Bose–Hubbard model on the stacked kagome lattice at fixed chemical potential: moment bootstrap

Each site of the infinite stacked kagome lattice (kagome layers directly above one another) holds any number of bosons, n = b†b. A site has 4 in-plane bonds and 2 interlayer bonds.
H = −Σ_in-plane (b_i†b_j + h.c.) − 3 Σ_interlayer (b_i†b_j + h.c.) + 30 Σ n_i(n_i − 1) − 23 Σ n_i.
Bound e, the lowest energy per site over all particle numbers.

Bounds and proved ranges are rounded outwards (lower ends down, upper ends up). Gaps come from the rounded bounds.

For a first lower bound, dropping (b_i − b_j)†(b_i − b_j) ≥ 0 from every bond leaves 30n(n − 1) − 33n on each site. For n = 0, 1, 2, … this convex function starts 0, −33, −6, 81, so e ≥ −33.

Trial states give the upper bounds −23 from mean-field theory, which has n = 1; −23.447 from a product of clusters of 4 sites. A pair gas starts from n = 1 everywhere, with energy −23. Exciting a bond to the normalized first-order correction to its two sites costs Δ = 60, with matrix element τ = 2 and 6 on in-plane and interlayer bonds. Let ψ be the square root of a distribution that excites disjoint bonds with weight y² each, y = 0.032 and 0.096. As ψ ≥ 0 and no off-diagonal element of H is positive, other hops can be dropped, and a bond that is excited with probability w adds at most w(Δ − 2τ/y). The monomer–dimer recursion gives w ≥ 0.0009809 and 0.008899. With 2 and 1 bonds per site that adds at most −0.705, so e ≤ −23.705.

The bootstrap works with the moments of a large periodic lattice's ground state, which stays a ground state when averaged over the space group, complex conjugation and the global phase. Let 1 be a neighbour of site 0 across an in-plane bond and 2 be a neighbour across an interlayer bond, and average over the choices. Then
e = −23⟨n⟩ + 30⟨b†²b²⟩ − 4⟨b₀†b₁⟩ − 6⟨b₀†b₂⟩.
Minimizing this under constraints that the ground state obeys gives a lower bound. For any operators O, the matrix ⟨O†O′⟩ is positive (positivity), and ⟨[H, O]⟩ = 0 (stationarity). As no O can lower the energy, the matrix G(O, O′) = ½⟨O†[H, O′] + O′†[H, O]⟩ is positive too (stability). For example,
G(b, b) = 23⟨n⟩ − 60⟨b†²b²⟩ + 4⟨b₀†b₁⟩ + 6⟨b₀†b₂⟩
G(b†, b†) = −23 + 97⟨n⟩ + 60⟨b†²b²⟩ − 4⟨b₀†b₁⟩ − 6⟨b₀†b₂⟩
G(n, n) = 4⟨b₀†b₁⟩ + 6⟨b₀†b₂⟩
G(b², b²) = −14⟨b†²b²⟩ − 120⟨b†³b³⟩ + 8⟨b₀†²b₀b₁⟩ + 12⟨b₀†²b₀b₂⟩
G(b†b², b†b²) = −37⟨b†²b²⟩ − 157⟨b†³b³⟩ − 60⟨b†⁴b⁴⟩ + 8⟨b₀†²b₀b₁⟩ + 12⟨b₀†²b₀b₂⟩ + 4⟨b₀†³b₀²b₁⟩ + 6⟨b₀†³b₀²b₂⟩
G(b†², b†²) = 28 + 776⟨n⟩ + 734⟨b†²b²⟩ + 120⟨b†³b³⟩ − 16⟨b₀†b₁⟩ − 24⟨b₀†b₂⟩ − 8⟨b₀†²b₀b₁⟩ − 12⟨b₀†²b₀b₂⟩
G(b, b†b²) = −37⟨b†²b²⟩ − 60⟨b†³b³⟩ + 4⟨b₀†²b₀b₁⟩ + 6⟨b₀†²b₀b₂⟩

The first rung is positivity for the operators 1, b₀², b₀³, and b, b† and n on site 0 and its 6 neighbours. Later rungs add stationarity and stability, which grow with the moments in use, and these groups of operators with their adjoints (not counting any that the first rung has):
hops (12 operators): b_i†b_j, n_j on bonds at site 0
far (36 operators): b within two steps
cubics (62 operators): b_i, n_i b_i, n_i b_j, b_i†b_j² on the hops' bonds
pairs (25 operators): b_i², b_i b_j there
quartics (37 operators): b_i†²b_i², b_i†²b_i b_j, n_i n_j there
integers: ⟨O†(n₀ − m)(n₀ − m − 1)O′⟩ is positive, for m = 0…3 and O of degree 2 or less
Each dual certificate is checked in interval arithmetic. Its residual is controlled by a priori bounds ⟨b†ᵏbᵏ⟩ ≤ 1.6, 0.86, 0.24, 0.12, … for k = 1, 2, …, which follow from G(bᵏ, bᵏ) ≥ 0.

Each row keeps the earlier constraints. Where there was a choice, the first column shows the gap that each candidate would leave, and the best was taken. Gaps to −23.705 are relative to the size of the best trial state's retained hopping energy, which is 1.36.
gap if added | added | moments | largest matrix | e ≥ | gap | seconds (other candidates excluded)
– | first rung | 15 | 8 | −33.076 | 689% | 0.02
– | stationarity and stability | 28 | 8 | −33.076 | 689% | 0.02
hops 103%, far 689%, cubics 87%, pairs 689%, quartics 535%, integers 683% | cubics | 131 | 38 | −24.884 | 87% | 0.1
hops 47%, far 75%, pairs 80%, quartics 48%, integers 41% | integers | 215 | 38 | −24.261 | 41% | 0.2
hops 37%, far 23%, pairs 41%, quartics 40% | far | 347 | 56 | −24.015 | 23% | 0.5
hops 21%, pairs 22%, quartics 22% | hops | 411 | 56 | −23.995 | 21% | 2
pairs 21%*, quartics 16% | quartics | 1500 | 57 | −23.927 | 16% | 8
– | pairs | 1500 | 57 | −23.926 | 16% | 10
The last rung has 132 stationarity equations. Its gap is 89% without stability, 36% without cubics, 32% without far, 21%* without quartics, 20% without hops, 18% without integers, 17% without stationarity and still 16% without pairs. An asterisk means that the solver stalled short of the optimum, and the entry is the best that was certified with those constraints or some of them.

Some optimal moments of the first and last rungs follow. They are uncertified, and quantities at an optimum use their unrounded values. Extremizing a moment on the last rung, with the energy held below the best trial state's, proves a range for it. A dash marks a first-rung moment that isn't in e, or a range that wasn't calculated.
moment | first rung | last rung | proved range
⟨n⟩ | 1.050 | 0.997 | 0.971 to 1.013
⟨b†²b²⟩ | 0.052 | 0.045 | 0.020 to 0.063
⟨b₀†b₁⟩ | 1.05 | 0.17 | 0.03 to 0.25
⟨b₀†b₂⟩ | 1.050 | 0.277 | –
⟨n₀n₁⟩ | – | 0.990 | –
⟨b†³b³⟩ | – | 0.001 | –
At the last optimum, G(b, b†b²)² ≤ G(b, b) G(b†b², b†b²) reads 0.471² ≤ 22.6 × 0.717. The bounds leave open whether the density is exactly 1. In all, −23.926 ≤ e ≤ −23.705. Fitted to the last rung's moments, the operator A ≈ b₀ + 11.8n₀b₀ − 0.45 Σ_in-plane b_j − 1.53 Σ_interlayer b_j + 0.054n₀ Σ_in-plane b_j + 0.33n₀ Σ_interlayer b_j − 0.42 Σ_in-plane n_j b_j − 0.83 Σ_interlayer n_j b_j has ⟨A†A⟩ = 0.091 before rounding, against 1.0 for its first term alone, so its square is a nearly tight constraint.

With stationarity, stability, cubics, integers and far added, at other chemical potentials:
coefficient of Σ n | e ≥ | trial state's e | ⟨n⟩
7 | −0.51 | −0.31 | 0.11 to 0.35
−8 | −9.52 | −8.87 | 0.71 to 1.01
−38 | −39.40 | −38.70 | 0.99 to 1.23
−53 | −59.04 | −56.72 | 1.17 to 1.70